Bound states of a network with two attractive vertices and one lead

The wires are AB, CD, CF, FI, GJ, KL of length 1; AI, BC, BE, EG, FH, HK, LM of length 2. A half-infinite lead starts at M. A continuous ψ has the energy ∫ψ′² + Σαψ(vertex)², with α = −1/2 at L and M; α = 0 at C, D, F and J; α = 1 at B, E, G and H; α = 2 at A; α = 3 at I and K. Count the levels λ = −κ² below the continuum, and bound them.

Bounds on λ and κ are rounded outwards (lower ones down, upper ones up), and for the supersolution κ coth κℓ is rounded down and κ/sinh κℓ up. Percentages and factors come from the printed bounds, and are rounded up.

For given vertex values, named after the vertices, the least energy is approached with ψ linear on the wires and nearly constant on the leads:

7A²/2 + 3B² + 5C²/2 + D² + 2E² + 5F²/2 + 5G²/2 + 2H² + 9I²/2 + J² + 9K²/2 + L² − 2AB − AI − BC − BE − 2CD − 2CF − EG − FH − 2FI − 2GJ − HK − 2KL − LM
= (D − C)² + (J − G)² + (3/2)(G − E/3)² + (11/6)(E − 3B/11)² + (7/2)(A − 2B/7 − I/7)² + (397/154)(B − 77C/397 − 22I/397)² + (557/397)(C − 397F/557 − 11I/557)² + (2462/557)(I − 284F/1231)² + (3821/2462)(F − 1231H/3821)² + (14053/7642)(H − 3821K/14053)² + (61328/14053)(K − 14053L/61328)² + (47275/61328)(L − 30664M/47275)² − (15332/47275)M².

With one negative square, there is exactly one negative level.

Cutting every wire at its midpoint lowers all levels, and forcing ψ = 0 at a vertex's neighbours raises the lowest. Either way, each attractive vertex is left at the centre of a star, whose κ solves one equation.

vertex | cut star | pinned star
L | κ[tanh(κ/2) + tanh(κ)] = 1/2, κ ≤ 0.602 | unbound: Σ1/ℓ = 3/2 ≥ 1/2
M | κ[1 + tanh(κ)] = 1/2, κ ≤ 0.37 | unbound: Σ1/ℓ = 1/2 ≥ 1/2

So λ₁ ≥ −0.363. No pinned star binds, though the network does.

For given vertex values, the least energy plus κ²∫ψ² is a quadratic form. Its matrix Q has the diagonal α + κ×(leads) + Σκ coth κℓ and the off-diagonals −κ/sinh κℓ. At κ = 0.25, (κ coth κℓ, κ/sinh κℓ) is (1.020, 0.990) for ℓ = 1; (0.540, 0.480) for ℓ = 2. Rounded down and applied to (1, 1, 1, 1, 1, 1, 1, 1, 1, 1, 3, 12, 20), Q gives

A: 3.560×1 − 0.990×1 − 0.480×1 = 2.09
B: 3.100×1 − 0.990×1 − 0.480×(1 + 1) = 1.15
C: 2.580×1 − 0.480×1 − 0.990×(1 + 1) = 0.12
D: 1.020×1 − 0.990×1 = 0.03
E: 2.080×1 − 0.480×(1 + 1) = 1.12
F: 2.580×1 − 0.990×(1 + 1) − 0.480×1 = 0.12
G: 2.560×1 − 0.480×1 − 0.990×1 = 1.09
H: 2.080×1 − 0.480×(1 + 3) = 0.16
I: 4.560×1 − 0.480×1 − 0.990×1 = 3.09
J: 1.020×1 − 0.990×1 = 0.03
K: 4.560×3 − 0.480×1 − 0.990×12 = 1.32
L: 1.060×12 − 0.990×3 − 0.480×20 = 0.15
M: 0.290×20 − 0.480×12 = 0.04

Such a positive vector with no negative row (a supersolution) makes Q positive semidefinite, so λ₁ ≥ −0.0625. In general Q has one negative pivot for each level below −κ². Take the pivots from A to M.

At κ = 0.24 they are 3.56, 2.82, 2.49, 0.626, 1.99, 1.93, 2.44, 1.96, 3.93, 0.617, 4.44, 0.836, 0.00068, and at 0.239 the negative one is M's −0.00098, so −0.05760 ≤ λ₁ ≤ −0.05712.

Against that upper bound, κ² of the deepest cut star overstates the binding energy by at most a factor of 6.4, and the supersolution, with κ set just above the numerical ground state's, overstates it by at most 9.5%.

With R the inverse of the zero-energy form's matrix, changing one α by −1/Rᵥᵥ makes that form singular, and a level passes through zero.

vertex | α | Rᵥᵥ | the count becomes
A | 2 | 0.3294 | 2 for α < about −1.04
B | 1 | 0.4317 | 2 for α < about −1.32
C | 0 | 1.074 | 2 for α < about −0.931
D | 0 | 2.074 | 2 for α < about −0.482
E | 1 | 0.5776 | 2 for α < about −0.731
F | 0 | 0.7025 | 2 for α < about −1.42
G | 1 | 0.7308 | 2 for α < about −0.368
H | 1 | 0.5607 | 2 for α < about −0.783
I | 3 | 0.26363 | 2 for α < about −0.793
J | 0 | 1.731 | 2 for α < about −0.578
K | 3 | 0.2291 | 2 for α < about −1.36
L | −1/2 | 0 | 1 for every α
M | −1/2 | −3.083 | 0 for α ≥ about −0.176